Ground-state energy of soft matter in 8 dimensions with the dome-shaped repulsion max(0, 1 − (r/1.7)²)³

Identical classical particles lie in 8 dimensions at mean density 1, with the pair energy v(r) = max(0, 1 − (r/1.7)²)³. They may coincide. Bound e₀, the infimum of the energy per particle e over all periodic configurations, with any cell and any number of particles in it.

Bounds are rounded outwards (lower ones down, upper ones up) after allowing for numerical error, which can move even a round value. Unless stated otherwise, gaps come from the printed bounds, and shares of the gap are rounded so that they add up.

Poisson summation gives, for any smooth and rapidly falling radial h,
e = [ĥ(0) − h(0)]/2 + ½ Σ n (v − h)(r) + ½ Σ m ĥ(k),
where n is the mean number of partners at distance r, m ≥ 0 is the Bragg intensity at |k| > 0 (1 for each reciprocal vector of a lattice), and transforms use exp(−2πik·x). The first term is Cohn and Kumar's bound if h ≤ v and ĥ ≥ 0. Numerically v̂(0) = 8.089, and v̂ dips to −0.026 at k = 1.15, so h = v isn't allowed. The E₈ crystal has its first Bragg shell at 1.414, and putting that at the dip would take (1.414/1.15)⁸ = 5.2 particles per site.

The best trial crystal from a wider scan, and four of its rivals, with each pair on a site costing v(0) = 1. Both v and e use the unrounded r, and e covers all shells, with the tail bounded.
crystal | per site | first three r (n) on other sites | v(r) | e, at most
E₈ | 3 | 1.622 (720), 2.294 (6480), 2.81 (20160) | 0.000710, 0, 0 | 1.25570
E₈ | 4 | 1.682 (960), 2.378 (8640), 2.913 (26880) | 9.67×10⁻⁶, 0, 0 | 1.505
E₈ | 2 | 1.542 (480), 2.181 (4320), 2.671 (13440) | 0.00555, 0, 0 | 1.832
E₈ | 5 | 1.729 (1200), 2.446 (10800), 2.995 (33600) | 0, 0, 0 | 2.001
E₈ | 6 | 1.769 (1440), 2.502 (12960), 3.064 (40320) | 0, 0, 0 | 2.51

A certificate of degree 3. With x = 0.8πr² and y = πk²/0.8, the transform takes x, x², x³ times e⁻ˣ to 4 − y, 20 − 10y + y², 120 − 90y + 18y² − y³ times 0.8^(−4) e⁻ʸ. So
h = (0.993 + 0.0335x + 0.143x² − 0.0243x³) e⁻ˣ has
ĥ = 0.8^(−4) (1.071 + 0.7235y − 0.2944y² + 0.0243y³) e⁻ʸ.
Interval arithmetic proves h ≤ v and ĥ ≥ 0. It's nearly tight at r = 0 (v = 1.000, h = 0.9930), r = 1.64 (v = 0.0003334, h = 0.0002875) and k = 1.31 (ĥ = 4.0×10⁻⁵). With ĥ(0) = 2.6147 it gives e₀ ≥ 0.81.

Higher degrees, verified in the same way, with the best of five widths. Gaps are relative to the upper bound. The shells (uncertified) are the first with a weight over 0.001 in the relaxed optimum, the cheapest n, m ≥ 0 that obey Poisson's formula to that degree. No configuration need have them.
degree | x/πr² | r (n) | k (m) | lower bound | gap | seconds (for that width)
3 | 0.8 | 0 (1.44), 1.644 (907) | 1.314 (372) | 0.845 | 33% | 0.03
7 | 0.8 | 0 (1.97), 1.634 (786), 2.387 (1.11×10⁴) | 1.244 (264), 1.815 (3655) | 1.1593 | 7.7% | 0.05
15 | 0.8 | 0 (2.08), 1.629 (744), 2.31 (7016) | 1.23 (242), 1.744 (2274) | 1.24584 | 0.79% | 0.07
27 | 0.8 | 0 (2.08), 1.628 (740), 2.303 (6672) | 1.229 (240), 1.738 (2164) | 1.25267 | 0.24% | 0.2
41 | 0.8 | 0 (2.08), 1.628 (740), 2.302 (6659) | 1.229 (240), 1.737 (2160) | 1.25292 | 0.22% | 0.3
So 1.25292 ≤ e₀ ≤ 1.25570.

The gap, from unrounded values, shell by shell in the best trial state:
shell | n or m | share of gap
r = 0 | 2 | under 0.1%
r = 1.622 | 720 | 75.1%
r = 2.294 | 6480 | 5.9%
k = 1.233 | 240 | 12.0%
k = 1.743 | 2160 | 4.0%
k = 2.135 | 6720 | 0.8%
Farther shells supply 2.2%.

The last h also proves e₀ ≥ 1.75292ρ − 0.5 at every density ρ. If no two particles are closer than r₀, h ≤ v is only needed beyond it, and degree 41 gives e ≥ 1.25541 for r₀ = 0.05 and e ≥ 1.26304 for r₀ = 0.1. So no configuration that keeps all particles 0.1 apart can reach e₀.